A strict-correlation bound on the ground state of four electrons hopping on 11 sites of a square lattice

A finite lattice model has four spin-½ electrons, at most two per site. The sites are A (1,0), B (0,1), C (1,1), D (2,1), E (0,2), F (1,2), G (2,2), H (0,3), J (1,3), K (2,3), L (3,3):

    A
  B C D
  E F G
  H J K L

The screened pair energy 100 exp(−r/3)/r is rounded to w = 72, 44, 26, 21, 14, 12, 11, 8 at squared distances r² = 1, 2, 4, 5, 8, 9, 10, 13. A pair on one site has w = 110. An attraction −w to each of F and K (−110 on the site itself) gives the rounded site energies v = A −37, B −58, C −93, D −70, E −93, F −154, G −144, H −70, J −144, K −154, L −93. With n_i counting the particles on site i, the Hamiltonian is Ĥ = T + Σ v_i n_i + W, where W is the total repulsion and T hops with amplitude −t = −20 along the bonds AC, BC, BE, CD, CF, DG, EF, EH, FG, FJ, GK, HJ, JK, KL. E₀ is its lowest eigenvalue.

Bounds are rounded outwards (lower ones down, upper ones up). Gaps come from the printed numbers.

The pair energies are
    A   B   C   D   E   F   G   H   J   K   L
A 110  44  72  44  21  26  21  11  12  11   8
B     110  72  26  72  44  21  26  21  14   8
C         110  72  44  72  44  21  26  21  14
D             110  21  44  72  14  21  26  21
E                 110  72  26  72  44  21  11
F                     110  72  44  72  44  21
G                         110  21  44  72  44
H                             110  72  26  12
J                                 110  72  26
K                                     110  72
L                                         110

Upper bounds. Without hopping, the best configuration (list of occupied sites) is EGJL, with repulsion 26 + 44 + 11 + 44 + 44 + 26 = 195 and site energy −474, so E₀ ≤ −279. A trial vector from diagonalizing 3025 states of least |S_z| gives E₀ ≤ −405.04, with ⟨n⟩ = A 0.10, B 0.22, C 0.48, D 0.10, E 0.39, F 0.52, G 0.30, H 0.11, J 0.42, K 0.96, L 0.42 (rounding makes them total 4.02). Gaps are relative to the 126.04 that hopping gains.

Lower bounds. For any potential u, Ĥ = (T + Σ (v_i + u_i) n_i) + (W − Σ u_i n_i). The first part describes free fermions, and is at least the sum of its lowest filled levels, which are rounded down here. The second is classical, and is at least its minimum over the 880 configurations.
1. Take u = 0. The filled levels sum to −2·195.17 − 2·163.42 = −717.18. The classical minimum is 107, at BDHL. So E₀ ≥ −610.18 (gap 163%).
2. Take u = −v, which leaves bare hopping. The filled levels sum to −2·57.99 − 2·34.13 = −184.24. The classical minimum is 195 − 474 = −279, at EGJL. So E₀ ≥ −463.24 (gap 46%).
3. Take the mean field of the trial occupations, Σ_{j≠i} w_ij ⟨n_j⟩ + 55⟨n_i⟩, rounded and shifted: u = (0, 37, 62, 45, 57, 114, 106, 40, 97, 84, 42). The filled levels sum to −2·102.38 − 2·80.86 = −366.48. The classical minimum is 164 − 282 = −118, at BGJL. So E₀ ≥ −484.48 (gap 63%).
4. Maximize over u, which is Kohn–Sham theory with the strictly correlated functional, and round: u = (0, 29, 63, 36, 59, 125, 97, 29, 97, 108, 41). The filled levels sum to −2·96.43 − 2·74.10 = −341.06. The classical minimum is 162 − 262 = −100, at AFHK (tied with 9 others). So E₀ ≥ −441.06 (gap 29%).

Before u is rounded, mixtures of the free ground states and of the classical minima share one density, A 0.12, B 0.26, C 0.48, D 0.14, E 0.33, F 0.41, G 0.37, H 0.14, J 0.41, K 0.85, L 0.48 (uncertified; rounding makes them total 3.99). The determinant of the filled levels is itself a trial state, with energy at most −386.3. The gap of 36.02 has two sources: the trial vector lies 10.65 above step 4's sum of levels and 25.37 above its classical minimum. Eight of the vector's likeliest configurations are
configuration | repulsion W | Σu | W − Σu above its minimum | probability
CEKK | 44 + 21 + 21 + 21 + 21 + 110 = 238 | 338 | 0 | 0.037
CFKK | 72 + 21 + 21 + 44 + 44 + 110 = 312 | 404 | 8 | 0.032
CEJK | 44 + 26 + 21 + 44 + 21 + 72 = 228 | 327 | 1 | 0.029
CFKL | 72 + 21 + 14 + 44 + 21 + 72 = 244 | 337 | 7 | 0.029
CFJK | 72 + 26 + 21 + 72 + 44 + 72 = 307 | 393 | 14 | 0.025
CEGK | 44 + 44 + 21 + 26 + 21 + 72 = 228 | 327 | 1 | 0.024
CEKL | 44 + 21 + 14 + 21 + 11 + 72 = 183 | 271 | 12 | 0.023
EFKK | 72 + 21 + 21 + 44 + 44 + 110 = 312 | 400 | 12 | 0.021

Changing the hopping, with u optimized anew and each gap relative to that hopping's gain:
t | E₀ ≥, with u = 0 | E₀ ≥, best u | E₀ ≤ | gap
2 | −512.2 | −286.65 | −281.12 | 261%
5 | −523.6 | −309.17 | −291.08 | 150%
15 | −577.8 | −396.28 | −362.95 | 40%
20 | −610.2 | −441.06 | −405.04 | 29%
50 | −845.4 | −714.14 | −669.47 | 11%
200 | −2198.7 | −2090.16 | −2037.62 | 3.0%